Cutting a 12-site piece of the triangular lattice into fragments: lower bounds in the Hubbard model

The sites, with one orbital each, lie on a triangular grid:

     1
   2   3       4
 5   6   7   8   9
      10      11
        12

The 18 nearest-neighbour bonds are 1–2–3, 5–6–7–8–9, 1–3, 2–5, 2–6, 3–6, 3–7, 4–8, 4–9, 6–10, 7–10, 8–11, 9–11 and 10–12. The Hamiltonian is H = −t Σ hᵢⱼ + Σ εᵢnᵢ + U Σ nᵢ↑nᵢ↓, where hᵢⱼ = Σσ (c†ᵢσ cⱼσ + h.c.) hops along a bond. Here t = −1 and U = 12, so energies are in units of |t|. The site energy εᵢ is −3 on site 1, and 0 elsewhere.

We bound E₀, the lowest energy of this finite lattice model with 12 electrons, using interacting pieces of at most six sites.

Bounds are rounded outwards (lower ones down, upper ones up, after a tiny safety margin that can shift even round values). Gaps and percentages come from the printed numbers.

From above, the best determinant found, which breaks spin symmetry with |n↑ − n↓| up to 0.99, gives −5.318 and a Lanczos vector of spin 0 over 853,776 determinants gives E₀ ≤ −6.149, with a hopping energy of −6.15. For a lower bound, put xᵢ = nᵢ − 1 and qᵢ = xᵢ²/2. Since Σxᵢ = 0, the on-site terms equal 12Σqᵢ − 3x₁ − 3, and any multiple μΣxᵢ can be subtracted. If H is cut into pieces, E₀ is at least the sum of their lowest eigenvalues, each taken over all electron numbers N and spins S (Anderson's bound).

Start with the bonds. Each term is shared equally among those of the 18 pieces that contain it. Here μ = −1.2, which leaves a constant of −3. Like pieces share a row.

piece | how many | N, S | energy ≥
h₁₂ + 6q₁ + 3q₂ − 0.9x₁ + 0.3x₂ | 2 | 2, 0 | −0.79614
h₂₃ + 3(q₂ + q₃) + 0.3(x₂ + x₃) | 3 | 2, 0 | −1.00001
h₂₅ + 3q₂ + 6q₅ + 0.3x₂ + 0.6x₅ | 3 | 2, 0 | −0.76257
h₂₆ + 3q₂ + 2.4q₆ + 0.3x₂ + 0.24x₆ | 3 | 2, 0 | −1.06320
h₄₉ + 6q₄ + 4q₉ + 0.6x₄ + 0.4x₉ | 2 | 2, 0 | −0.70234
h₅₆ + 6q₅ + 2.4q₆ + 0.6x₅ + 0.24x₆ | 1 | 2, 0 | −0.80359
h₆,₁₀ + 2.4q₆ + 4q₁₀ + 0.24x₆ + 0.4x₁₀ | 1 | 2, 0 | −0.96241
h₇,₁₀ + 3q₇ + 4q₁₀ + 0.3x₇ + 0.4x₁₀ | 2 | 2, 0 | −0.90793
h₁₀,₁₂ + 4q₁₀ + 12q₁₂ + 0.4x₁₀ + 1.2x₁₂ | 1 | 2, 0 | −0.47616

So E₀ ≥ −3 − 2×0.79614 − 3×1.00001 − 3×0.76257 − 3×1.06320 − 2×0.70234 − 0.80359 − 0.96241 − 2×0.90793 − 0.47616 = −18.53232. The pieces' ground states disagree: ⟨q₁₀⟩ is 0.027 in {10, 12} but 0.094 in {6, 10} (the symmetry-averaged trial state has 0.022). Moving a little of a term to the piece where it contributes the higher energy raises the sum.

The next table tunes the shares, then adds a free-electron piece that spans the whole graph (its minimum is −Σ|one-electron levels|), and then lets overlapping pieces trade terms Sᵢ·Sⱼ, xᵢxⱼ and longer hops that cancel in the sum. Each entry has its own tuned μ. A piece that lies inside a larger one is dropped. A linking piece is a bond that those rings miss, with its neighbours if that makes at most six.

pieces | how many | sites in each | equal | tuned | free piece | trades | gap/hopping energy | seconds
bonds | 18 | 2 | −18.533 | −17.958 | −14.820 | −14.820 | 141% | 2.5
stars (a site and its neighbours) | 6 | 4–6 | −7.304 | −6.476 | −6.476 | −6.393 | 4.0% | 9.4
connected triples | 30 | 3 | −11.104 | −8.234 | −8.234 | −8.153 | 33% | 12
connected sets of four | 48 | 4 | −10.838 | −7.092 | −7.092 | −6.902 | 12% | 140
fused triangles (joined in pairs where they share a bond) with linking pieces | 7 | 2–4 | −8.514 | −7.591 | −7.591 | −7.511 | 22% | 3.0

For the stars, the three steps remove 72%, 0% and 7% of the equal shares' gap.

Here is a whole certificate on the stars, with the shares from the column “tuned” rounded. Here μ = −0.52, which leaves a constant of −3. A piece's slack is its mean in the trial state less its bound.

piece | copies | N, S | energy ≥ | slack
0.73h₁₂ + 0.42h₁₃ + 0.51h₂₃ + 0.68h₂₅ + 0.49h₂₆ + 0.16h₃₆ + 0.36h₅₆ + 6.76q₁ + 9.98q₂ + 1.71q₃ + 6.39q₅ + 0.52q₆ − 1.51x₁ + 0.22x₂ − 0.42x₃ − 0.17x₆ | 1 | 5, 1/2 | −0.635 | 0.045
0.27h₁₂ + 0.58h₁₃ + 0.41h₂₃ + 0.06h₂₆ + 0.26h₃₆ + 0.33h₃₇ + 0.05h₆₇ + 5.24q₁ + 1.01q₂ + 7.59q₃ + 0.08q₆ + 0.69q₇ − 0.97x₁ − 0.08x₂ + 0.03x₃ − 0.02x₆ − 0.05x₇ | 1 | 5, 1/2 | −0.371 | 0.060
0.08h₂₃ + 0.32h₂₅ + 0.45h₂₆ + 0.43h₃₆ + 0.16h₃₇ + 0.64h₅₆ + 0.44h₆₇ + 0.38h₆,₁₀ + 0.13h₇,₁₀ + 1.01q₂ + 1.2q₃ + 5.61q₅ + 9.66q₆ + 1.58q₇ + 0.75q₁₀ + 0.38x₂ + 0.44x₃ + 0.52x₅ + 0.41x₆ + 0.25x₇ + 0.24x₁₀ | 1 | 5, 1/2 | −0.515 | 0.074
0.15h₃₆ + 0.51h₃₇ + 0.43h₆₇ + 0.12h₆,₁₀ + 0.42h₇₈ + 0.41h₇,₁₀ + 1.5q₃ + 1.1q₆ + 9.8q₇ + 0.61q₈ + 0.9q₁₀ + 0.47x₃ + 0.23x₆ + 0.28x₇ + 0.21x₈ + 0.3x₁₀ | 1 | 5, 1/2 | −0.402 | 0.101
h₄₈ + h₄₉ + h₈₉ + h₈,₁₁ + h₉,₁₁ + 0.58h₇₈ + 12(q₄ + q₉ + q₁₁) − 0.1q₇ + 11.39q₈ + 0.52(x₄ + x₉ + x₁₁) + 0.31x₈ | 1 | 4, 0 | −1.068 | 0.020
0.08h₆₇ + 0.5h₆,₁₀ + 0.46h₇,₁₀ + h₁₀,₁₂ + 0.64q₆ + 0.03q₇ + 10.35q₁₀ + 12q₁₂ + 0.07x₆ + 0.04x₇ − 0.02x₁₀ + 0.52x₁₂ | 1 | 4, 0 | −0.499 | 0.043

So E₀ ≥ −3 − 0.635 − 0.371 − 0.515 − 0.402 − 1.068 − 0.499 = −6.490. The slacks add up to 0.343, which is this certificate's gap up to rounding, and 29% of that lies in the piece on {3, 6, 7, 8, 10}. The best entry in the table of all the cuts gives −6.393 ≤ E₀ ≤ −6.149.